Three different atoms in a one-dimensional trap

Atoms A, B and C of masses 2, 3 and 1 move on a continuous line, each in a harmonic trap with ħ = ω = 1. Pairs repel by gδ(x − x′), with g(AB) = 0.5, g(AC) = 5 and g(BC) = 5. E is the lowest level of even parity of the internal motion, without the centre of mass's ½.

Bounds are rounded outwards (lower ones down, upper ones up). Gaps come from the printed numbers.

In mass-scaled coordinates this is a plane oscillator, where a pair of reduced mass μ makes a δ line of strength γ = g√μ: 0.5√(6/5) = 0.54772 for AB, 5√(2/3) = 4.0825 for AC and 5√(3/4) = 4.3301 for BC. Each ordering fills a wedge of angle φ, with cos²φ = (6/5) × (2/3)/2² = 1/5 (63.43°) for BAC, cos²φ = (6/5) × (3/4)/3² = 1/10 (71.57°) for ABC and cos²φ = (2/3) × (3/4)/1² = 1/2 (45.00°) for ACB. Free levels are 1, 3, 3, 3, 5, 5, 5, 5, …, and hard cores on all three pairs give 1 + 180°/71.57° in ABC, so 1 ≤ E ≤ 3.516.

In the free state with (0, 0) quanta along and across AB, √π V = 0.54772 + 4.0825 + 4.3301 ≈ 8.960, so first order estimates 1 + 8.960/√π = 6.055, beyond even the hard-core value.

Weinstein weakens each line by letting it act on only n Hermite modes. With G their free resolvent, each negative eigenvalue of 1/γ + G(ε) is a level lifted above ε. Take ε = 2.21 and the mode exp(−x²/2), which leaves 1.71 for the motion across. On one line G = Γ(−0.605)/2Γ(−0.105) = 0.18177. Between lines √π G = Σⱼ C(2j, j) 4⁻ʲ cos²ʲφ/(2j + 1 − ε):
AB and AC: −1/1.21 + (1/10)/0.79 + (3/200)/2.79 + (1/400)/4.79 + (7/16000)/6.79 + …, so the whole series gives G = −0.39149
AB and BC: −1/1.21 + (1/20)/0.79 + (3/800)/2.79 + (1/3200)/4.79 + 2.73×10⁻⁵/6.79 + …, so G = −0.42977
AC and BC: −1/1.21 + (1/4)/0.79 + (3/32)/2.79 + (5/128)/4.79 + (35/2048)/6.79 + …, so G = −0.26195.
On AB, AC and BC, 1/γ + G = [[1.82574 + 0.18177, −0.39149, −0.42977], [−0.39149, 0.24495 + 0.18177, −0.26195], [−0.42977, −0.26195, 0.23094 + 0.18177]], with eigenvalues −0.0097, 0.682 and 2.18. Of one free level under 2.21, none can stay, so E ≥ 2.21. At 2.26, [[2.052, −0.368, −0.409], [−0.368, 0.472, −0.231], [−0.409, −0.231, 0.458]] lifts zero of one, too few.

Rayleigh–Ritz with polynomials in each wedge's polar coordinates gives upper bounds. Gaps are relative to the shift from 1, about 1.45.
n | trial functions | lower | upper | gap | time
1 | 7 | 2.21 | 2.51 | 21% | 0.12 s
2 | 19 | 2.428 | 2.453 | 1.7% | 0.14 s
4 | 61 | 2.4467 | 2.4510 | 0.30% | 0.17 s
8 | 127 | 2.4497 | 2.4509 | 0.083% | 0.23 s
16 | 271 | 2.45052 | 2.45086 | 0.023% | 0.45 s
32 | 433 | 2.45074 | 2.45086 | 0.0083% | 1.2 s
So 2.45074 ≤ E ≤ 2.45086. Eight modes give 2.156 without AB (whose trial ⟨V⟩ is 0.240), 1.997 without AC (whose trial ⟨V⟩ is 0.092) and 1.965 without BC (whose trial ⟨V⟩ is 0.098).

The same methods enclose the other low levels of this symmetry.
level | free | bounds (lower at n = 8) | all cores hard
second | 3 | [3.515122, 3.515129] | 1 + 180°/63.43° ≈ 3.838 in BAC
third | 3 | [4.27365, 4.27457] | 1 + 180°/45.00° ≈ 5.000 in ACB
fourth | 3 | [4.3863, 4.3886] | 3 + 180°/71.57° ≈ 5.515 in ABC
fifth | 5 | [5.152726, 5.152737] | 3 + 180°/63.43° ≈ 5.838 in BAC
sixth | 5 | [5.488707, 5.488730] | 1 + 360°/71.57° ≈ 6.030 in ABC

Scaling all couplings:
g(AB), g(AC), g(BC) | lower at n = 16 | upper
0.05, 0.5, 0.5 | 1.418199 | 1.418219
0.25, 2.5, 2.5 | 2.14168 | 2.14193
1, 10, 10 | 2.74960 | 2.74992
5, 50, 50 | 3.320603 | 3.320693